Quantum free energy of scalar vibrations on a three-dimensional net with coordination 3 and 9 at T = 1/4

The infinite net has sites A and B in each cell (r₁,r₂,r₃). The bonds are A–B, A–B(1,0,0), A–B(0,0,−1), B–B(1,0,0), B–B(0,1,0), B–B(1,1,0) and their translates, where a bare letter means cell 0. Each site has one displacement u, with mass 2 on A and 1 on B. Bonds have energy ½κ(u − u′)², with κ = 1 on every bond. With ħ and Boltzmann's constant 1, bound W, the excess of the quantum over the classical free energy per mode.

Bounds are rounded outwards (lower ones down, upper ones up), and the gaps between them come from the printed numbers.

W is the mean of g = T ln(sinh y/y), y = 2√x, over the eigenvalues x = ω² of D, the matrix of force constants with each row divided by the mass of its site. As a sum of T ln(1 + x/ν²) over Matsubara frequencies ν, g(x) has derivatives of alternating sign. The absolute entries of D map the site weights (1, 6) to (21/2, 93), at most 31/2 times as much, so x ≤ 31/2.

Site A has three springs to mass 1, so Dᵢᵢ = 3/2 and (D²)ᵢᵢ = (3/2)² + 3×1/2 = 15/4.
Site B has three springs to mass 2 and six springs to mass 1, so Dᵢᵢ = 9 and (D²)ᵢᵢ = 9² + 3×1/2 + 6×1 = 177/2.

For k = 0, 1, …, the moments mₖ = ⟨xᵏ⟩ begin 1, 21/4, 369/8, 7413/16, 155105/32, 3313301/64, 71774577/128, 1571138485/256. The means of (31/2 − x)xᵏ begin 41/4, 141/4, 2013/8, 37349/16, 747477/32, 15468877/64.

A Gauss, Radau or Lobatto rule replaces the spectrum by a few weighted nodes with the same moments up to order K, fixing none, one or both ends of x's range as nodes. The others are the roots of a polynomial that is orthogonal under the weight which vanishes at those ends. The rule integrates a Hermite interpolant of g, whose remainder has one sign, so rules with a node at 0 give lower bounds and the others upper bounds.
K = 1: Lobatto gives (41/62) g(0) + (21/62) g(31/2), so W ≥ 0.433.
   Gauss gives g(21/4), so W ≤ 0.592.
K = 2: Radau gives (33/82) g(0) + (49/82) g(123/14), so W ≥ 0.516.
   Radau gives 0.8498 g(141/41) + (297/1978) g(31/2) ≈ 0.3621 + 0.1921, so W ≤ 0.555.
K = 3: Lobatto gives 0.3427 g(0) + 0.5906 g(671/94) + (271/4061) g(31/2) ≈ 0 + 0.439 + 0.085, so W ≥ 0.524.
   Gauss, from the roots of 198x² − 2359x + 3252, gives 0.5810 g(1.591) + 0.41903 g(10.323) ≈ 0.1304 + 0.4057, so W ≤ 0.537.
K = 4: Radau, from the roots of 3252x² − 43484x + 95049, gives 0.1763 g(0) + 0.44453 g(2.7524) + 0.37917 g(10.619) ≈ 0 + 0.15828 + 0.37441, so W ≥ 0.5326.
   Radau, from the roots of 85542x² − 963643x + 1214040, gives 0.555668 g(1.44526) + 0.429610 g(9.81988) + 0.0147223 g(31/2) ≈ 0.114711 + 0.401560 + 0.018835, so W ≤ 0.5352.
K = 5: Lobatto, from the roots of 121404x² − 1510536x + 2743085, gives 0.1274 g(0) + 0.46335 g(2.2077) + 0.401800 g(10.2345) + 0.007408 g(31/2) ≈ 0 + 0.13747 + 0.38664 + 0.00948, so W ≥ 0.53359.
   Gauss, from the roots of 402156x³ − 7753692x² + 40065467x − 39028560, gives 0.509816 g(1.2623) + 0.199075 g(6.940) + 0.291109 g(11.078) ≈ 0.09343 + 0.14502 + 0.29605, so W ≤ 0.53450.

Gaps are relative to the last row's midpoint, W ≈ 0.534, and some odd K are skipped.
K | W ≥ | W ≤ | gap/W
6 | 0.53430 | 0.53446 | 0.030%
7 | 0.534353 | 0.534414 | 0.011%
8 | 0.534389 | 0.534408 | 0.0036%
10 | 0.5343951 | 0.5343979 | 0.00052%
12 | 0.53439620 | 0.53439654 | 6.4×10⁻⁵%
These rules and 16 exact moments took 0.09 s. The Wigner–Kirkwood series begins 7/8 − 41/40 + 353/135 − 31021/3780 ≈ −5.742, with growing terms. At K = 8, knowing only x ≤ 31 gives W ≤ 0.534411, and having no ceiling W ≤ 0.534414, which multiply the gap by 1.2 and 1.3.

Doubling the mass of every B changes the moments to 1, 3, 51/4, 63, 5285/16, …, and K = 12 then gives 0.36201778 ≤ W′ ≤ 0.36201780. The reduced isotopic partition-function ratio r per B has ln r = 2(W − W′)/T, so 1.3790272 ≤ ln r ≤ 1.3790301, where Bigeleisen and Mayer's first-order formula gives 3.00.